Raising a lower bound with batches of operators: one C–N σ and one π bond of glycolonitrile with its C3–N bond stretched to 1.65 Å

Glycolonitrile (C₂H₃NO, SMILES OCC#N, with its heavy atoms numbered from the left), with its C3–N bond stretched from 1.14 to 1.65 Å. We keep 4 electrons in 4 atom-centred combinations of RHF/6-31G orbitals, and freeze the other 26. They are 1 = sp(C3→N), 2 = sp(N→C3), 3 = p(C3), 4 = p(N).

Let a_p and b_p remove an up and a down electron from orbital p, and E_pq = a_p†a_q + b_p†b_q. Then H = Σ h_pq E_pq + ½ Σ (pq|rs) (E_pq E_rs − δ_qr E_ps) is defined by these rounded integrals, with h_pq = h_qp and (pq|rs) = (qp|rs) = (rs|pq). Any others are set to zero. That can drop small repulsion integrals, apart from their mean field, which we add to h. With that and the rounding, this H is only a model of the active space. Energies are in millihartree.
h11 = −2076, h22 = −1766, h33 = −1702, h44 = −1574, h12 = −326, h13 = −6, h14 = 5, h23 = 3, h34 = −54
(11|11) = 761, (11|22) = 442, (11|33) = 577, (11|44) = 363, (22|22) = 823, (22|33) = 331, (22|44) = 669, (33|33) = 577, (33|44) = 291, (44|44) = 698
(12|12) = 10, (13|13) = 82, (14|14) = 2, (23|23) = 2, (24|24) = 49, (34|34) = 4
(11|12) = 11, (11|13) = −2, (11|34) = −10, (22|12) = −18, (22|34) = −17, (33|12) = 4, (33|13) = 2, (33|34) = −13, (44|12) = −20, (44|34) = −20
(12|34) = 4, (13|14) = 3, (13|23) = 7, (13|24) = 13, (14|23) = 2, (23|24) = 2

E₀ is the lowest energy of this finite-basis H for 4 electrons with total spin 0. ⟨H⟩ is linear in the moments γ_pq = ⟨E_pq⟩ and Γ(pq|rs) = ⟨E_pq E_rs⟩ − δ_qr γ_ps, the spin-free one- and two-electron reduced density matrices (RDMs). As H is real, we can take the state to be real, with γ_pq = γ_qp and Γ(pq|rs) = Γ(rs|pq) = Γ(qp|sr). Minimizing ⟨H⟩ over all values of the moments that meet a chosen set of necessary conditions is a semidefinite program, and gives a lower bound (the variational 2-RDM method, or bootstrap).

Our operators are the excitations E_pq, the triplet excitations M_pq = √6 b_p†a_q, the singlet pairs S_pq = b_q a_p + b_p a_q, the triplet pairs T_pq = √6 a_q a_p, the hole pairs S† and T†, and c_p = √2 a_p and c†. The square roots only clear fractions. Averaging a state over all directions of its spin leaves γ and Γ unchanged, so we always do so, for trial states too. Then γ and Γ determine the averages of our operators' products.

The N-representability conditions that we impose are:
- Sum rules, two for the number of electrons and one for the total spin: Σ γ_pp = 4, Σ_r Γ(pq|rr) = 3γ_pq and Σ_r Γ(pr|rq) = 0.
- Box bounds: 0 ≤ γ_pp ≤ 2, 0 ≤ Γ(pp|qq) ≤ 4, and any other γ is within ±1 and Γ within ±2.
- ⟨A†A⟩ ≥ 0 for each single operator A above.
- The square O†O has ⟨O†O⟩ ≥ 0 for every real combination O of the operators in a chosen basis, so that their moment matrix ⟨A†B⟩ is positive semidefinite. It has a block for each type of operator, and the constant 1 counts as type E. Complete blocks give the P (S, T), Q (S†, T†) and G (E, M) conditions.

This H is small enough to diagonalize, so we do that first. To make a trial state, we take the main kets of the exact lowest state, and optimize and round their amplitudes. This trial state, which we don't normalize, gives an upper bound. In its kets, pq creates the singlet pair a_p†b_q† + a_q†b_p†, and pp creates a_p†b_p†.
ψ = 50|11 34⟩ + 44|12 34⟩ + 36|12 33⟩ + 29|22 33⟩ + 27|11 33⟩ + 23|11 44⟩ + 22|22 34⟩ + 13|12 44⟩ + 5|13 24⟩ + 5|22 44⟩ − 3|11 22⟩
Its energy is U ≈ −5223.752, and its correlation energy, counted from the determinant of its most occupied natural orbitals, is 93. The orbitals hold 1.25, 0.75, 1.18 and 0.82 electrons. By the gap we mean U minus the lower bound, and by a gain or loss a rise or fall of the lower bound. We also solve with complete blocks beforehand, and use that bound and E₀ to judge our progress and decide when to stop.

We start from the 22 operators that come nearest to annihilating ψ, and add 6 by a quick search that, after each solve, takes the candidate with the highest estimated gain per operator. That gives this basis:
Block E: all but the constant, E23 and E41
Block M: M12, M14, M32, M34
Block S: S22, S24, S44
Block S†: S11†, S13†, S33†
Block T: T12, T34
Block T†: T12†, T34†
The bound is then −5322.4.

For a large molecule, one solve for each operator is too slow, so here we add batches of up to 3. A candidate is an operator or small group that would give its block a negative eigenvalue at the minimizer, and its square is that of the lowest eigenvector. In each round we shortlist up to 80 candidates, by cheap estimates that use ψ. Choices are made before rounding, and ties or very near ties are broken arbitrarily. Gains, losses and computed bounds follow from the rounded gaps, so a very small gain or loss shows as zero. Moments, matrix entries, weights and other diagnostics are each rounded from unrounded values, so they can disagree in the last digits, or show as zero when small. Numbers are computed in floating point unless they are called proved. Proved bounds are rounded outwards, and the windows between them come from the printed numbers, as do percentages. By the minimizer we mean the optimal moments, taken near their analytic centre if they aren't unique.

If a square averages to −v at the minimizer, forcing it up to zero should raise the bound by about kv²/2, where k is its stiffness. A new operator often gains more than that, since it allows other squares too. One extra solve gives the stiffness of every square: 1/k = gᵀ(∇²Φ)⁻¹g, where g is the gradient of that average with respect to the independent moments, and Φ = −μ Σ log det is the interior-point solver's barrier, summed over the blocks and scalar inequalities, at the central path's point with μ = gap/200.

Candidates can overlap, if they push the minimizer the same way. With C_ij = g_iᵀ(∇²Φ)⁻¹g_j, the overlap of two is C_ij/√(C_ii C_jj), and a batch's joint estimate is the maximum of w·v − wᵀCw/2 over weights w ≥ 0. We fill batches in several ways: by violation per operator, by estimate per operator, by whatever adds most to the joint estimate per operator, and by estimate within each of the two most promising blocks, if that gives a full batch that is new. To offset the factors √6, we divide the violations in blocks M, T and T† by 3 before comparing them. We then solve again for each batch and keep the best. The gains of single candidates and pairs are shown only for comparison, and the pairs are mostly those with the lowest and highest overlaps.

The dual solution is a certificate: it writes ⟨H⟩ as the bound plus nonnegative terms, such as weighted squares. A term's slack is its value in ψ, so the slacks add up to the gap and show where the bound, or ψ, falls short. In a tight certificate, an operator's square can therefore have a large weight only if the operator nearly annihilates ψ. A certificate's split into squares isn't unique, so squares that we quote in different places can come from different splits.

Round 1. The gap is 98.6.
Slack in each block or other part of the certificate, leaving out any that rounds to zero: box bounds 15, single operators 1, E 56, M 15, S 6, S† 5, T† 1.
Terms with most slack, taking at most one from each block: the square of E22 + 0.99 E44 − 0.87 E21 − 0.49 E12 + … with weight 63 has 19; the square of M34 + 0.88 M12 + 0.04 M14 + 0.04 M32 with weight 24 has 15.
The candidates in any of the batches:
add | lowest eigenvector of the enlarged matrix | eigenvalue −v | eigenvector's square in ψ | k | kv²/2 | gain
E23 | 0.7 E23 + 0.5 E14 + 0.4 E32 + 0.3 E13 + … | −2.8 | 0.25 | 15 | 59 | 29.0
E41 | 0.7 E41 + 0.5 E32 + 0.4 E14 − 0.3 E42 + … | −2.8 | 0.25 | 15 | 59 | 27.0
M24 | 0.8 M14 + 0.6 M24 + 0.2 M32 + … | −0.89 | 0.058 | 69 | 27 | 14.4
M31 | 0.8 M32 − 0.6 M31 + 0.2 M14 + … | −0.89 | 0.044 | 60 | 24 | 12.3
M43 | 0.7 M12 − 0.7 M43 + 0.2 M34 + … | −2.8 | 1.0 | 7.1 | 28 | 7.6
S11 | 0.7 S44 + 0.7 S11 + … | −3.3 | 0.72 | 2.3 | 13 | 3.6
S33 | 0.7 S22 + 0.7 S33 + 0.1 S44 + … | −3.5 | 0.69 | 2.3 | 14 | 4.3
S12† | 0.8 S11† + 0.5 S33† + 0.4 S12† + … | −0.15 | 0.065 | 54 | 0.6 | 5.0
S23† | 0.8 S13† + 0.6 S23† + 0.03 S33† | −0.84 | 0.019 | 28 | 10 | 19.4
S44† | 0.7 S11† + 0.7 S44† + 0.1 S33† + … | −3.5 | 0.71 | 2.3 | 14 | 4.3
Some pairs of them:
one | other | overlap | gain from both
E41 | M43 | 0.40 | 32.9
E41 | S44† | 0.66 | 30.9
S11 | S44† | 0.98 | 5.6
S12† | S23† | −0.88 | 32.5
The batches:
filled by | candidates | sum of estimates | joint estimate | gain
most violated | S33; S44†; S11 | 41 | 28 | 9.6
highest estimates | E41; E23; M43 | 146 | 80 | 39.3
best joint estimate | E41; S12†; S23† | 69.6 | 124 | 44.0
block M only | M43; M24; M31 | 79 | 74 | 24.9
We keep E41, S12† and S23†. The operator E41 − 1.3 E42 takes an electron from the antibonding combination of sp(C3→N) and sp(N→C3), φ1 − 1.3φ2 (where φ_p is orbital p), which holds only 0.04 electrons. So its square averages to only 0.10 in ψ, against 0.77 for E41 alone. The new certificate has E41 in the square of E42 − 0.55 E41 + 0.54 E24 − 0.17 E32 + …, with weight 21, and its cross terms with E41 supply all of the coefficient 4 of Γ(14|32) in ⟨H⟩.

Round 2. The gap is 54.6.
Slack by part: box bounds 4, E 42, M 3, S 1, S† 5.
Terms with most slack: the square of E22 − 0.96 E33 + 0.74 E44 + 0.49 E12 + … with weight 88 has 19; 2.0(2 + Γ(23|23)) has 4.0.
The off-diagonal moments that lower the minimizer's energy most, relative to ψ, are Γ(23|23) = −2 (−0.01 in ψ; coefficient 2 in ⟨H⟩, counting every term with this moment), Γ(24|24) = −0.09 (−0.01 in ψ; coefficient 49 in ⟨H⟩) and γ34 = 0.835 (0.813 in ψ; coefficient −108 in ⟨H⟩).
The candidates in any of the batches:
add | eigenvector | −v | in ψ | k | kv²/2 | gain
E23 | 0.7 E32 + 0.7 E23 + 0.1 E13 − 0.1 E31 + … | −1.6 | 0.26 | 17 | 22 | 4.2
M23 | 0.7 M32 − 0.7 M23 − 0.03 M14 + … | −4.7 | 1.3 | 1.8 | 20 | 3.3
M33 | 0.9 M34 − 0.3 M33 + 0.3 M12 + … | −0.27 | 0.030 | 800 | 29 | 12.3
M44 | 0.9 M34 + 0.3 M44 + 0.3 M12 + … | −0.28 | 0.029 | 570 | 22 | 12.1
S33 | 0.7 S22 + 0.7 S33 + 0.2 S44 + … | −3.5 | 0.71 | 4.0 | 25 | 6.9
S34 | 0.9 S44 − 0.3 S34 + 0.3 S22 + 0.03 S24 | −0.17 | 0.034 | 610 | 8.8 | 5.9
S22† | 0.7 S33† + 0.7 S22† + 0.1 S12† + … | −3.5 | 0.50 | 4.1 | 25 | 15.5
S24† | 0.6 S13† + 0.6 S23† + 0.5 S24† + 0.06 S33† + … | −0.15 | 0.047 | 500 | 5.6 | 10.2
S34† | 0.9 S33† + 0.3 S34† + 0.07 S11† − 0.07 S12† + … | −0.15 | 0.016 | 870 | 10 | 8.8
Some pairs of them:
one | other | overlap | gain from both
E23 | M23 | 0.99 | 4.2
M23 | S22† | 0.99 | 15.5
M23 | S34† | −0.01 | 12.0
M33 | S24† | −0.15 | 19.8
The batches:
filled by | candidates | sum of estimates | joint estimate | gain
most violated | S33; S22†; E23 | 72 | 26 | 21.0
highest estimates | M33; S22†; S33 | 79 | 54 | 29.1
best joint estimate | M33; S22†; S34 | 62.8 | 65 | 29.8
block M only | M33; M44; M23 | 71 | 54 | 15.8
block S† only | S22†; S34†; S24† | 40.6 | 41 | 35.0
We keep S22†, S24† and S34†. To see why S33† and S34† go together, note that S33†|11 44⟩ = −S34†|11 34⟩. These kets have amplitudes 23 and 50 in ψ, so they cancel in S33† + 0.46 S34†. Its square averages to 0.025 in ψ, against 0.20 for S33† alone. The new certificate has S34† in the square of S33† + 0.37 S34† + 0.1 S11† − 0.05 S12† + …, with weight 67, and its cross terms with S34† supply −99 of the coefficient −108 of γ34 in ⟨H⟩.

Round 3. The gap is 19.60.
Slack by part: single operators 0.2, E 16.0, S† 3.1, T 0.2, T† 0.1.
The candidates in any of the batches:
add | eigenvector | −v | in ψ | k | kv²/2 | gain
E23 | 0.6 E13 − 0.6 E14 + 0.3 E23 − 0.3 E24 + … | −0.0095 | 0.012 | 2600 | 0.12 | 0.21
M22 | 0.8 M12 + 0.4 M22 + 0.4 M34 + … | −0.16 | 0.039 | 150 | 1.9 | 3.17
M33, M43 | 0.6 M34 − 0.6 M43 − 0.5 M33 + 0.1 M12 + … | −1.0 | 0.12 | 12 | 6.0 | 9.24
S33, S34 | 0.7 S44 + 0.6 S33 − 0.5 S34 + 0.1 S22 + … | −0.62 | 0.083 | 25 | 4.8 | 8.05
S14† | 0.8 S14† + 0.4 S24† − 0.4 S23† + 0.2 S13† + … | −0.10 | 0.029 | 390 | 2.0 | 3.53
S44† | 0.6 S33† + 0.6 S44† + 0.5 S34† + 0.1 S11† + … | −0.61 | 0.088 | 28 | 5.2 | 9.21
Some pairs of them:
one | other | overlap | gain from both
M33, M43 | S33, S34 | 0.98 | 9.24
M33, M43 | S44† | 0.99 | 10.15
S33, S34 | S14† | −0.25 | 10.88
S14† | S44† | −0.20 | 12.09
The batches:
filled by | candidates | sum of estimates | joint estimate | gain
most violated | S44†; S33, S34 | 10.0 | 5.3 | 9.42
highest estimates | S44†; M33, M43 | 11.2 | 5.6 | 10.15
best joint estimate | S44†; S14†; E23 | 7.32 | 8.9 | 12.21
block M only | M33, M43; M22 | 7.9 | 7.7 | 11.26
We keep E23, S14† and S44†. The operator E23 + 1.3 E13 puts an electron into the bonding combination of sp(N→C3) and sp(C3→N), φ2 + 1.3φ1, which already holds 1.96 electrons. So its square averages to only 0.094 in ψ, against 0.77 for E23 alone. The new certificate has E23 in the square of E32 − 0.81 E31 − 0.7 E13 − 0.22 E23 + …, with weight 26, and its cross terms with E23 supply 8.2 of the coefficient 14 of Γ(13|32) in ⟨H⟩.

Round 4. The gap is 7.39.
Terms with most slack: the square of E44 + 0.99 E22 − 0.82 E11 − 0.7 E33 + … with weight 96 has 2.3; the square of S13† + 0.91 S23† − 0.9 S14† − 0.53 S24† + … with weight 38 has 1.7.
The candidates in any of the batches:
add | eigenvector | −v | in ψ | k | kv²/2 | gain
M11 | 0.8 M12 − 0.5 M11 + 0.3 M34 + … | −0.019 | 0.025 | 850 | 0.15 | 0.21
M22 | 0.8 M12 + 0.5 M22 + 0.3 M34 + … | −0.023 | 0.025 | 1500 | 0.40 | 0.43
M22, M33 | 0.7 M34 + 0.6 M12 + 0.3 M22 − 0.2 M33 + … | −0.053 | 0.010 | 850 | 1.2 | 1.25
S12 | 0.8 S22 − 0.5 S12 + 0.4 S44 + 0.03 S24 | −0.030 | 0.030 | 430 | 0.19 | 0.34
S12, S34 | 0.7 S44 + 0.6 S22 − 0.3 S12 − 0.2 S34 + … | −0.065 | 0.010 | 300 | 0.63 | 1.11
Some pairs of them:
one | other | overlap | gain from both
M11 | M22 | 0.87 | 0.54
M11 | M22, M33 | 0.95 | 1.48
M11 | S12 | −0.18 | 0.62
M11 | S12, S34 | 0.00 | 1.40
The batches:
filled by | candidates | sum of estimates | joint estimate | gain
most violated | S12, S34; M22 | 1.03 | 0.91 | 1.55
highest estimates | M22, M33; S12 | 1.39 | 1.5 | 1.91
best joint estimate | M22, M33; S12 | 1.39 | 1.5 | 1.91
block M only | M22, M33; M11 | 1.35 | 1.2 | 1.48
We keep M22, M33 and S12. Note that M34|11 44⟩ = M33|11 34⟩. These kets have amplitudes 23 and 50 in ψ, so they cancel in M34 − 0.46 M33. Its square averages to 0.044 in ψ, against 0.31 for M34 alone. The new certificate has M33 in the square of M34 + 0.8 M12 + 0.41 M22 − 0.33 M33 + …, with weight 24, and its cross terms with M33 supply −48 of the coefficient −108 of γ34 in ⟨H⟩.

Round 5. The gap is 5.48.
Terms with most slack: the square of E22 + 0.88 E44 − 0.72 E33 − 0.71 E11 + … with weight 105 has 2.2; the square of S22 − 0.59 S12 + 0.31 S44 + … with weight 22 has 0.6.
The candidates in any of the batches:
add | eigenvector | −v | in ψ | k | kv²/2 | gain
M11 | 0.6 M34 + 0.5 M12 + 0.5 M22 + 0.2 M11 + … | −0.00079 | 0.012 | 17000 | 0.01 | 0.03
M21 | 0.6 M22 + 0.6 M12 + 0.3 M34 − 0.3 M21 + … | −0.010 | 0.0064 | 5300 | 0.27 | 0.30
M43 | 0.7 M34 + 0.5 M12 − 0.4 M33 − 0.3 M43 + … | −0.0084 | 0.0073 | 2900 | 0.10 | 0.22
S11 | 0.7 S12 − 0.6 S22 − 0.3 S11 − 0.2 S44 | −0.021 | 0.0060 | 5000 | 1.1 | 0.68
S33 | 0.7 S22 + 0.5 S44 − 0.4 S12 − 0.2 S33 + … | −0.010 | 0.016 | 1600 | 0.08 | 0.19
S34 | 0.7 S44 + 0.6 S22 − 0.4 S12 − 0.2 S34 + … | −0.025 | 0.0093 | 1800 | 0.56 | 0.54
Some pairs of them:
one | other | overlap | gain from both
M11 | M21 | 0.65 | 0.36
M21 | S34 | −0.29 | 0.83
M43 | S34 | 0.19 | 0.64
S33 | S34 | 0.60 | 0.57
The batches:
filled by | candidates | sum of estimates | joint estimate | gain
most violated | S34; S11; S33 | 1.74 | 1.5 | 1.06
highest estimates | S11; S34; M21 | 1.93 | 1.6 | 1.04
best joint estimate | S11; S34; M43 | 1.76 | 1.6 | 1.15
block M only | M21; M43; M11 | 0.38 | 0.29 | 0.51
We keep M43, S11 and S34.

With 15 operators added, the bound is −5228.08 and the gap is 4.33. We stop here, because little is left to gain in this way.

To judge what completing one block would gain, we can add up kv²/2 over the negative eigenvectors that it would have at the last minimizer:
block | lowest eigenvalue | Σ kv²/2 | gain
E | 0 | 0 | 0.00
M | −0.015 | 0.02 | 0.15
S | −0.019 | 0.07 | 0.15
T | −0.00048 | <0.01 | 0.01
T† | −0.00048 | <0.01 | 0.01
Completing every block, which gives all of P, Q and G, would leave a gap of 4.01. Adding the T1 and T2 conditions as well, ⟨O†O + OO†⟩ ≥ 0 for every cubic O, would leave 0.551.

The sum-of-squares certificate for the conditions that we chose, rounded to rational numbers and verified in exact arithmetic, proves E₀ ≥ −5228.09. These are some of its main squares:
weight | operator | slack
161 | E22 + 0.67 E12 − 0.61 E11 − 0.54 E33 + … | 1.68
64 | E13 − 0.46 E32 + 0.37 E24 − 0.35 E42 + … | 0.34
61 | S12† + 0.86 S11† + 0.47 S22† + 0.23 S33† + … | 0.13
41 | E31 − 0.68 E32 + 0.49 E42 − 0.39 E24 + … | 0.23
31 | E11 − 0.89 E33 − 0.76 E12 + 0.51 E34 + … | 0.27
20 | S12 − 0.93 S22 − 0.43 S44 − 0.43 S11 + … | 0.07
The operator E12 − 0.8 E11 takes an electron from the antibonding combination of sp(N→C3) and sp(C3→N), φ2 − 0.8φ1, which holds only 0.04 electrons. So its square averages to only 0.089 in ψ, against 1.3 for E12 alone.

With the trial state, we have proved −5228.09 ≤ E₀ ≤ −5223.75, a window of 4.34, or 4.7% of ψ's correlation energy. Our earlier diagonalization gave E₀ ≈ −5224.18, so the lower bound is off by 3.91 and the upper by 0.43.